The equation of state of the infinite-U Hubbard model on a chain with four-rings, hexagons and four sites per cell

Spin-½ electrons move on an infinite one-dimensional lattice with sites A, B, C and D in each cell, and the operators c are projected so that no site is doubly occupied. Each cell's bonds, with the far end's cell offset in brackets, are of two types:
  α: A–C, A–D, B–C, B–D
  β: C–D(1), D–C(1)
Coordination numbers are 2 for A and B, and 4 for C and D.

  H = −Σ_bonds t T_ij,

with T_ij = Σ_σ (c†_iσ c_jσ + h.c.) and n_i = n_i↑ + n_i↓. Here t = 1. Let e(n) be the ground-state energy per site at n electrons per site. What do bounds on it prove about the chemical potential, the charge gap at n = 1/4 and phase separation?

Bounds are rounded outwards (lower ones down, upper ones up), the lines' intercepts down and trial values Φ up. Percentages come from the printed numbers.

Lower bounds come from Anderson's argument. In a symmetry-averaged state equivalent terms have equal means, so one cell of H − μ Σ n_i has the same mean as any cluster operator h with the same total coefficient for each type of term. That mean is at least the lowest level of h over all particle numbers. The equivalent sites are A ~ B and C ~ D. The coefficients are optimized on the sites A0 B0 C0 D0 C1, and then on A0 B0 C0 D0 A1 B1 C1 D1 C2 D2, there with T_ij and S_i·S_j allowed on further pairs (S_i the spin at i), in 5 s a point. Sites are named by position, so B1 is site B of cell 1. Upper bounds are from matrix-product states of bond dimension up to 56. The gap between the two is given relative to the energy that the upper bound gains over uncorrelated sites, filled at random. These have energy 0.

At n = 1/4, with sites numbered from 1 as listed, the coefficients on five sites, at μ = −2.04, round to
  h = −1.65(T_13 + T_23)/2 − 2.35(T_14 + T_24)/2 − 2 T_45 + 4.08(n_1 + n_2)/2 + 0.5 n_3 + 2.36 n_4 + 1.22 n_5.
With 0, 1, 2, … electrons the lowest levels are about 0.00, −0.910, −0.911, 0.84, 3.46, 8.16. The proved minimum gives e ≥ [−0.9115 − 2.04]/4 ≥ −0.738.

The table's other lower bounds, including all those on 10 sites, come from separate certificates that are not shown. Unless stated otherwise, what follows uses the better lower bound in each row. Each certificate holds at every density, as a line of slope μ below e(n).
n | lower bound, 5 sites | lower bound, 10 sites | upper bound | gap | the better bound's line
1/8 | −0.405 | −0.387 | −0.365 | 6.0% | −0.053 − 2.672n
1/4 | −0.738 | −0.641 | −0.606 | 5.8% | −0.324 − 1.269n
3/8 | −0.920 | −0.753 | −0.723 | 4.1% | −0.522 − 0.617n
1/2 | −0.938 | −0.795 | −0.776 | 2.4% | −0.761 − 0.068n
7/12 | −0.917 | −0.793 | −0.758 | 4.6% | −0.953 + 0.273n
5/8 | −0.894 | −0.772 | −0.731 | 5.6% | −1.267 + 0.792n
3/4 | −0.733 | −0.631 | −0.591 | 6.8% | −1.742 + 1.481n
5/6 | −0.540 | −0.480 | −0.437 | 9.8% | −2.455 + 2.369n
7/8 | −0.405 | −0.380 | −0.349 | 8.9% | −2.515 + 2.44n
Exactly, e(0) = 0.

Since e is convex, its slopes on either side of n lie between those of any chords to a lower and a higher density. The best chords give:
  n = 1/8: μ ≥ (−0.387 − 0)/0.125 ≥ −3.10 and μ ≤ (−0.606 + 0.387)/0.125 ≤ −1.75
  n = 1/4: μ ≥ (−0.641 + 0.365)/0.125 ≥ −2.21 and μ ≤ (−0.723 + 0.641)/0.125 ≤ −0.65
  n = 3/8: μ ≥ (−0.753 + 0.606)/0.125 ≥ −1.18 and μ ≤ (−0.776 + 0.753)/0.125 ≤ −0.18
  n = 1/2: μ ≥ (−0.795 + 0.723)/0.125 ≥ −0.58 and μ ≤ (−0.758 + 0.795)/(1/12) ≤ 0.45
  n = 7/12: μ ≥ (−0.793 + 0.776)/(1/12) ≥ −0.21 and μ ≤ (−0.591 + 0.793)/(1/6) ≤ 1.22
  n = 5/8: μ ≥ (−0.772 + 0.776)/0.125 ≥ 0.03 and μ ≤ (−0.591 + 0.772)/0.125 ≤ 1.45
  n = 3/4: μ ≥ (−0.631 + 0.731)/0.125 ≥ 0.80 and μ ≤ (−0.349 + 0.631)/0.125 ≤ 2.26
  n = 5/6: μ ≥ (−0.480 + 0.591)/(1/12) ≥ 1.33 and μ ≤ (−0.349 + 0.480)/(1/24) ≤ 3.15
  n = 7/8: μ ≥ (−0.380 + 0.591)/0.125 ≥ 1.68
The charge gap at n = 1/4, the jump of the slope, is at most −0.65 + 2.21 = 1.56. Chords cannot show that it is positive.

If two densities coexist, e is linear between them. That rules out these pairs, and any that enclose them:
  0 and 1/4: mixed with weights 1/2 and 1/2, they have energy at least −0.321, but e(1/8) ≤ −0.365;
  1/8 and 3/8: mixed with weights 1/2 and 1/2, they have energy at least −0.570, but e(1/4) ≤ −0.606;
  1/4 and 1/2: mixed with weights 1/2 and 1/2, they have energy at least −0.718, but e(3/8) ≤ −0.723;
  3/8 and 5/8: mixed with weights 1/2 and 1/2, they have energy at least −0.763, but e(1/2) ≤ −0.776;
  1/2 and 3/4: mixed with weights 1/2 and 1/2, they have energy at least −0.713, but e(5/8) ≤ −0.731;
  7/12 and 5/6: mixed with weights 1/3 and 2/3, they have energy at least −0.585, but e(3/4) ≤ −0.591;
  5/8 and 7/8: mixed with weights 1/2 and 1/2, they have energy at least −0.576, but e(3/4) ≤ −0.591.

At a given μ the density minimizes e − μn. A line a + sn and a trial value Φ of e − μn then require a + (s − μ)n ≤ Φ.
  At μ = −1.5 the state with n = 1/4 reaches −0.231, so n ≥ (−0.231 + 0.053)/(−2.672 + 1.5) ≥ 0.15 and n ≤ (−0.231 + 0.522)/(−0.617 + 1.5) ≤ 0.33.
  At μ = −0.5 the state with n = 3/8 reaches −0.535, so n ≥ (−0.535 + 0.324)/(−1.269 + 0.5) ≥ 0.27 and n ≤ (−0.535 + 0.761)/(−0.068 + 0.5) ≤ 0.53.
  At μ = 0.5 the state with n = 7/12 reaches −1.049, so n ≥ (−1.049 + 0.761)/(−0.068 − 0.5) ≥ 0.50 and n ≤ (−1.049 + 1.742)/(1.481 − 0.5) ≤ 0.71.
  At μ = 1.5 the state with n = 3/4 reaches −1.716, so n ≥ (−1.716 + 1.267)/(0.792 − 1.5) ≥ 0.63 and n ≤ (−1.716 + 2.515)/(2.44 − 1.5) ≤ 0.85.